Ground-state bootstrap of an anharmonic well in a magnetic field

A spinless particle of unit mass and charge moves in ℝ², with ħ = 1, in a uniform field B = 3 across the plane. H = ½(p − A)² + V, with A = ½B(−y, x) and
  V = 3(x² + y²) − (x² + y²)² − 0.5x²y² + 0.1(x² + y²)³.
Bound the ground energy E₀ on both sides.

Bounds, including those on V and trial energies, are rounded outwards (lower ones down, upper ones up). Widths, growth factors and percentages come from the printed numbers, and keep two significant digits.

Expanded,
  H = 0.5p_x² + 0.5p_y² − 1.5xp_y + 1.5yp_x + 0.1x⁶ + 0.3x⁴y² + 0.3x²y⁴ + 0.1y⁶ − x⁴ − 2.5x²y² − y⁴ + 4.125x² + 4.125y².
Means are averaged over the symmetries (x, y) → (−x, −y); y → −y with complex conjugation; (x, y) → (y, −x). The equations of motion are
  i[H, x] = p_x + 1.5y
  i[H, y] = p_y − 1.5x
  i[H, p_x] = 1.5p_y − 0.6x⁵ − 1.2x³y² − 0.6xy⁴ + 4x³ + 5xy² − 8.25x
  i[H, p_y] = −1.5p_x − 0.6x⁴y − 1.2x²y³ − 0.6y⁵ + 5x²y + 4y³ − 8.25y
and stationarity gives
  O = xp_x: ⟨p_x²⟩ + 1.5⟨xp_y⟩ + 1.5⟨yp_x⟩ − 0.6⟨x⁶⟩ − 1.2⟨x⁴y²⟩ − 0.6⟨x²y⁴⟩ + 4⟨x⁴⟩ + 5⟨x²y²⟩ − 8.25⟨x²⟩ = 0
  O = yp_y: ⟨p_y²⟩ − 1.5⟨xp_y⟩ − 1.5⟨yp_x⟩ − 0.6⟨x⁴y²⟩ − 1.2⟨x²y⁴⟩ − 0.6⟨y⁶⟩ + 5⟨x²y²⟩ + 4⟨y⁴⟩ − 8.25⟨y²⟩ = 0
No operator lowers the ground energy, so ⟨O†[H, O]⟩ ≥ 0:
  O = x − iy: −⟨xp_y⟩ + ⟨yp_x⟩ + 1.5⟨x²⟩ + 1.5⟨y²⟩ + 1 ≥ 0
  O = p_x + ip_y: −1.5⟨p_x²⟩ − 1.5⟨p_y²⟩ + 0.6⟨x⁵p_y⟩ − 0.6⟨x⁴yp_x⟩ + 1.2⟨x³y²p_y⟩ − 1.2⟨x²y³p_x⟩ + 0.6⟨xy⁴p_y⟩ − 0.6⟨y⁵p_x⟩ − 4⟨x³p_y⟩ + 5⟨x²yp_x⟩ − 5⟨xy²p_y⟩ + 4⟨y³p_x⟩ + 8.25⟨xp_y⟩ − 8.25⟨yp_x⟩ + 1.8⟨x⁴⟩ + 3.6⟨x²y²⟩ + 1.8⟨y⁴⟩ − 8.5⟨x²⟩ − 8.5⟨y²⟩ + 8.25 ≥ 0
  O = p_x − ip_y: 1.5⟨p_x²⟩ + 1.5⟨p_y²⟩ − 0.6⟨x⁵p_y⟩ + 0.6⟨x⁴yp_x⟩ − 1.2⟨x³y²p_y⟩ + 1.2⟨x²y³p_x⟩ − 0.6⟨xy⁴p_y⟩ + 0.6⟨y⁵p_x⟩ + 4⟨x³p_y⟩ − 5⟨x²yp_x⟩ + 5⟨xy²p_y⟩ − 4⟨y³p_x⟩ − 8.25⟨xp_y⟩ + 8.25⟨yp_x⟩ + 1.8⟨x⁴⟩ + 3.6⟨x²y²⟩ + 1.8⟨y⁴⟩ − 8.5⟨x²⟩ − 8.5⟨y²⟩ + 8.25 ≥ 0
  O = p_x − ix: −⟨p_x²⟩ + 1.5⟨xp_y⟩ − 1.5⟨yp_x⟩ − 0.6⟨x⁶⟩ − 1.2⟨x⁴y²⟩ − 0.6⟨x²y⁴⟩ + 5.5⟨x⁴⟩ + 6.8⟨x²y²⟩ + 0.3⟨y⁴⟩ − 14.25⟨x²⟩ − 2.5⟨y²⟩ + 4.625 ≥ 0
  O = p_y − iy: −⟨p_y²⟩ + 1.5⟨xp_y⟩ − 1.5⟨yp_x⟩ − 0.6⟨x⁴y²⟩ − 1.2⟨x²y⁴⟩ − 0.6⟨y⁶⟩ + 0.3⟨x⁴⟩ + 6.8⟨x²y²⟩ + 5.5⟨y⁴⟩ − 2.5⟨x²⟩ − 14.25⟨y²⟩ + 4.625 ≥ 0
Products of x and p are Weyl-ordered.

The lowest Landau level and V ≥ −0.935, which a sum of squares proves, give E₀ ≥ 0.565. With mixed moments, H equals 1.1018 + v†Gv, where the positive pivots of G's Gaussian elimination show that it is a sum of squares:
  v = (p_y, ip_x, iy³, xy², ix²y, x³, iy, x), G = [0.5, −0.4501, −0.06103, 0, 0.01114, 0, −0.5509, −0.75; −0.4501, 0.5, 0, −0.01114, 0, 0.06103, 0.75, 0.5509; −0.06103, 0, 0.1, 0.00625, 0.08003, −0.03581, −0.5, 0.1654; 0, −0.01114, 0.00625, 0.13994, −0.00211, 0.08003, −0.0266, −0.625; 0.01114, 0, 0.08003, −0.00211, 0.13994, 0.00625, −0.625, −0.0266; 0, 0.06103, −0.03581, 0.08003, 0.00625, 0.1, 0.1654, −0.5; −0.5509, 0.75, −0.5, −0.0266, −0.625, 0.1654, 4.29695, 0.479; −0.75, 0.5509, 0.1654, −0.625, −0.0266, −0.5, 0.479, 4.29695], pivots ≈ 0.50, 0.095, 0.061, 0.14, 0.013, 0.0058, 0.0048, 0.0048
So E₀ ≥ 1.1018.

By themselves, squares O†O with O above weight 3 add nothing, since their leading terms can't cancel. They count in the rows that impose both ⟨O†O⟩ ≥ 0 and ⟨O†[H, O]⟩ ≥ 0. The weights are 1 for x and y and 3 for each momentum. The table has the least and greatest ⟨H⟩ that the constraints allow, for all O up to a weight, from exactly checked semidefinite duals. The width between them is relative to E₀ − min V ≈ 3.51.

constraints | free moments | lower | upper | width | seconds
squares only | 9 | 1.13 | none | — | 0.02
both, weight 3 | 11 | 1.13 | 3.98 | 0.81 | 0.06
both, weight 4 | 18 | 1.65 | 3.64 | 0.57 | 0.1
both, weight 5 | 28 | 2.41 | 3.40 | 0.28 | 0.2
both, weight 6 | 37 | 2.543 | 3.16 | 0.18 | 0.7
both, weight 7 | 52 | 2.57688 | 2.85 | 0.078 | 2
both, weight 8 | 67 | 2.577246 | 2.78 | 0.058 | 6
both, weight 9 | 86 | 2.57734317 | 2.74 | 0.046 | 20
both, weight 10 | 106 | 2.57734348 | 2.74 | 0.046 | 60

A trial state with 46 oscillator states a mode gives E₀ ≤ 2.57734350. With constraints left out at weight 8, each bound's distance from the opposite end of the best interval, [2.57734348, 2.57734350], grows by the factor in brackets:

restriction | lower | upper
momenta appear in no product | 1.90 (×6900) | 3.73 (×5.7)
no product of two momenta | 2.567 (×110) | 2.95 (×1.8)
no O above weight 3 mixes variables | 2.01 (×5800) | 3.48 (×4.5)
⟨O†[H, O]⟩ ≥ 0 only to weight 7, stationarity kept | 2.57714 (×2.1) | 2.79 (×1.0)
⟨O†O⟩ only to weight 7 | 2.57709 (×2.6) | 2.82 (×1.2)

With ⟨H⟩ at most the trial state's energy, the constraints bound other means, beside uncertified values.

mean of | certified at weight 8 | an optimum with squares only
L = xp_y − yp_x | [0.104, 0.163] | 3.83
x² + y² | [0.526, 0.568] | 3.16
(x² + y²)² | [0.84, 1.07] | 18.08

The trial states (x + iy)ᵐ exp(−(x² + y²)/4v) have energies
  m = 0: 0.25/v + 8.25v − 8.5v² + 4.8v³ ≤ 2.592 at v = 0.22
  m = 1: 0.5/v − 1.5 + 16.5v − 25.5v² + 19.2v³ ≤ 3.326 at v = 0.27
At B = 0, weight 8 and a trial state put the ground energy in [1.81515, 1.81575], so the diamagnetic shift is in [0.761593, 0.762194]. Keeping the zero-field state adds B²⟨x² + y²⟩/8 ≈ 2.01, which is 160% above the shift's upper bound. In other fields, at weight 8:

B | E₀ | ⟨xp_y − yp_x⟩
1.5 | [2.09, 2.38] | [0.2, 3.0]
4.5 | [3.12, 3.26] | [0.002, 11]
6 | [3.67, 3.82] | [0.0003, 15]